Seven s and d bosons between the U(5), O(6) and SU(3) limits: the lowest L = 2 level

In the interacting boson model of a nucleus, seven bosons occupy one s and five d states. With n_d the number of d bosons, d̃_m = (−1)^m d_(−m) and T_k = [d† × d̃] coupled to rank k,
H = 25 n_d − Q·Q − n_d², Q = d†s + s†d̃ − 0.8 (√7/2) T₂,
in units of the quadrupole strength. Bound E, the lowest energy with angular momentum L = 2.

After allowing for any numerical error, bounds are rounded outwards (lower ones down, upper ones up), and gaps come from the printed numbers. In the pair matrices, diagonal elements are rounded down, and the others away from zero.

Q = 0.2 Q′ + 0.8 Q″ mixes generators of O(6) and SU(3), so Q·Q = 0.2 Q′·Q′ + 0.8 Q″·Q″ − 0.28 T₂·T₂. In the labels σ of O(6) and τ of O(5), Q′·Q′ = σ(σ + 4) − τ(τ + 3), while Q″·Q″ = C/2 − 3L(L + 1)/8 with the SU(3) Casimir C = λ² + μ² + λμ + 3λ + 3μ, and T₂·T₂ = [4n_d(n_d + 5) − 4τ(τ + 3) + L(L + 1)]/14. So at L = 2, H = f − 0.2 σ(σ + 4) − 0.4 C, with f = 25.4 n_d − 0.92 n_d² + 0.12 τ(τ + 3) + 1.92, and E is at least the sum of the parts' minima. This L allows τ = 1, 2, 4, 5, 7 with n_d = τ, τ + 2, …, and f is least at n_d = 1, τ = 1. With σ ≤ 7 and C ≤ 14·17 (at λ = 14, μ = 0), E ≥ 26.88 − 15.4 − 95.2 ≥ −83.72. The first two parts both conserve τ, and together are tridiagonal in n_d, since σ(σ + 4) = 7·11 − P†P with P = d̃·d̃ − s². At τ = 1 the diagonal is (17.48, 60.12, 98.6, 132.92) and the off-diagonal −0.2·(√420, √432, √132), with no eigenvalue below 17.08. Next, τ = 2 has none below 38.48, τ = 4 none below 77.78 and τ = 5 none below 95.65, nor does the remaining τ. So E ≥ 17.08 − 95.2 ≥ −78.12.

H is also a sum over 21 pairs, once one-body terms are shared among 6 partners. On the pair states (s², d²) of spin 0, (sd, d²) of spin 2 and d² of spin 4, the pair Hamiltonian, rounded so that its lowest eigenvalues can only fall, is [−1.6667, −4.4722; −4.4722, 3.0533], [0.8133, 2.9934; 2.9934, 5.7733] and 4.6533, with lowest eigenvalues ≥ −4.3634, −0.594 and 4.6533. So E ≥ 21·(−4.3634) ≥ −91.64. Fixing ⟨L·L⟩ = 6 gives −60.53. That optimum is no state, since its unrounded moments give ⟨|d†s − s†d̃|²⟩ ≈ −19 and ⟨T₃·T₃⟩ ≈ −2.5.

Squares of one-body operators can't be negative, so they can be subtracted from H first, as can any multiple of L·L − 6, which vanishes in this sector. The best choice, rounded, is O₁†·O₁ + 0.65 (L·L − 6), with O₁ = −0.44 d†s + 1.15 s†d̃ + 0.29 (√7/2) T₂. The pair matrices become [−1.8037, −2.2093; −2.2093, 8.9548], [−1.5734, 2.6082; 2.6082, 8.1322] and −2.235, with lowest eigenvalues ≥ −2.2398, −2.2299 and −2.235. So E ≥ 21·(−2.2398) ≥ −47.04. Unrounded, the bound is −46.99. Reoptimized, it falls to −54.47 without the squares of rank 2, while any other one kind can be left out to these digits.

The lowest L = 2 states of the three symmetry limits, and diagonalization (64 states), give upper bounds. The relaxations' moments are uncertified.
source | bound on E | ⟨n_d⟩ | ⟨n_d²⟩ | ⟨Q·Q⟩
U(5) vibrator | ≤ −20.11 | 1.00 | 1.00 | 44.12
O(6) γ-soft rotor | ≤ −18.26 | 2.87 | 10.11 | 80.03
SU(3) rotor | ≤ −14.15 | 4.38 | 20.94 | 102.82
diagonalization | ≤ −38.43 | 2.01 | 5.49 | 83.29
with squares (30 ms) | ≥ −46.99 | 1.28 | 4.69 | 74.35
pairs and L·L (20 ms) | ≥ −60.53 | 1.36 | 9.55 | 85.09
So −46.99 ≤ E ≤ −38.43, with the lower bound from the unrounded squares, which aren't printed. Relative to the quadrupole energy 83.29, the gaps are 54% for the separate Casimirs, 48% for the tridiagonal bound, 27% for pairs with ⟨L·L⟩ fixed and 10% with squares. Those last two fix only the mean of L·L, and mixing 1/35 of the true L = 14 level into the L = 0 one meets that at the energy (1/35)·97.72 + (34/35)·(−49.68) ≈ −45.47, which no positivity condition could exclude.

Two lower bounds and the upper bound, for even L up to 8:
L | tridiagonal | with squares | E ≤
0 | −102.58 | −50.86 | −49.68
2 | −78.12 | −46.99 | −38.43
4 | −52.24 | −37.80 | −23.41
6 | −24.96 | −23.17 | −4.81
8 | 3.70 | −3.07 | 16.94
E(2) − E(0) lies between 2.69 and 12.43, and the ratio [E(4) − E(0)]/[E(2) − E(0)] between 1.05 and 9.77.